Valence bonds for a Heisenberg magnet on a strip of three triangles

Site i has spin sᵢ and spin vector Sᵢ (ħ = 1). Enclose the lowest level E₀ of total spin 1/2, for
  (a) H = 5S₁·S₂ + 5S₁·S₃ + 4S₂·S₃ + 2S₂·S₄ + 4S₃·S₄ + 5S₃·S₅ + 5S₄·S₅, with all spins 1/2
  (b) H = 2S₁·S₂ + 3S₁·S₃ + 2S₂·S₃ + 2S₂·S₄ + 2S₃·S₄ + 3S₃·S₅ + 2S₄·S₅, with all spins 1/2
  (c) H = 2S₁·S₂ + S₁·S₃ + S₂·S₃ + 2S₂·S₄ + S₃·S₄ + S₃·S₅ + 2S₄·S₅, with all spins 1/2

(a) Let (i j) be the singlet ↑ᵢ↓ⱼ − ↓ᵢ↑ⱼ, and let the unpaired spin point up. A basis is a = (1 2)(3 4), b = (2 3)(4 5), c = (1 2)(4 5), d = (1 4)(2 3), e = (2 5)(3 4). The operator Tᵢⱼ = ½ − 2Sᵢ·Sⱼ is 1 minus the swap, and crossed bonds reduce by (1 3)(2 4) = (1 2)(3 4) + (1 4)(2 3) and (1 3)↑₂ = (1 2)↑₃ + (2 3)↑₁. It turns a, b, c, d, e into
  T₁₂: 2a, −c, 2c, −a, −a
  T₁₃: a + d, b + c, b + c, a + d, −a − b − c − d
  T₂₃: −d, 2b, −b, 2d, −b
  T₂₄: a + d, b + e, −a − b − d − e, a + d, b + e
  T₃₄: 2a, −e, −a, −a, 2e
  T₃₅: a + c, b + e, a + c, −a − b − c − e, b + e
  T₄₅: −c, 2b, 2c, −b, −b
Here H = 15/2 + K/2 with K = −5T₁₂ − 5T₁₃ − 4T₂₃ − 2T₂₄ − 4T₃₄ − 5T₃₅ − 5T₄₅, and
  Ka = −30a − 3d
  Kb = −30b − 3e
  Kc = a + b − 30c + 2d + 2e
  Kd = 7a + 10b + 5c − 15d + 5e
  Ke = 10a + 7b + 5c + 5d − 15e

The characteristic polynomial is x⁵ + 120x⁴ + 5622x³ + 127880x² + 1402821x + 5886360 = (x² + 50x + 591)(x³ + 70x² + 1531x + 9960). At x = −30.67 − u, x³ + 70x² + 1531x + 9960 is −(u³ + 22.01u² + 59.1467u + 0.0487…), which has no zero for u ≥ 0. The lowest root is −25 − √34 ≈ −30.8310. Hence E₀ = −5 − √34/2 ≈ −7.9155. The best single pairing, (1 3)(4 5), has −15/2, so resonance supplies about 5.2% of E₀.

(b) Here H = 4 + K/2 with K = −2T₁₂ − 3T₁₃ − 2T₂₃ − 2T₂₄ − 2T₃₄ − 3T₃₅ − 2T₄₅, and
  Ka = −16a − c − 3d
  Kb = −16b − c − 3e
  Kc = a + b − 14c + 2d + 2e
  Kd = 2a + 5b + 3c − 9d + 3e
  Ke = 5a + 2b + 3c + 3d − 9e

The characteristic polynomial is x⁵ + 64x⁴ + 1606x³ + 19712x² + 118057x + 275232 = (x² + 28x + 183)(x³ + 36x² + 415x + 1504). At x = −16 − u, x³ + 36x² + 415x + 1504 is −(u³ + 12u² + 31u + 16). The lowest root is −14 − √13 ≈ −17.6056. Hence E₀ = −3 − √13/2 ≈ −4.8028. The best single pairing, (1 2)(3 5), has −15/4, so resonance supplies about 22% of E₀.

(c) Here H = 5/2 + K/2 with K = −2T₁₂ − T₁₃ − T₂₃ − 2T₂₄ − T₃₄ − T₃₅ − 2T₄₅, and
  Ka = −10a + c − 2d
  Kb = −10b + c − 2e
  Kc = 2a + 2b − 10c + 2d + 2e
  Kd = a + 3b + c − 5d + e
  Ke = 3a + b + c + d − 5e

The characteristic polynomial is x⁵ + 40x⁴ + 620x³ + 4640x² + 16736x + 23296 = (x + 8)(x² + 16x + 52)(x² + 16x + 56). The factor x² + 16x + 52 first vanishes at −8 − 2√3 ≈ −11.46 and x² + 16x + 56 first vanishes at −8 − 2√2 ≈ −10.83. The lowest root is −8 − 2√3 ≈ −11.4641. Hence E₀ = −3/2 − √3 ≈ −3.2321. The best single pairing, (1 2)(4 5), has −3, so resonance supplies about 7.2% of E₀.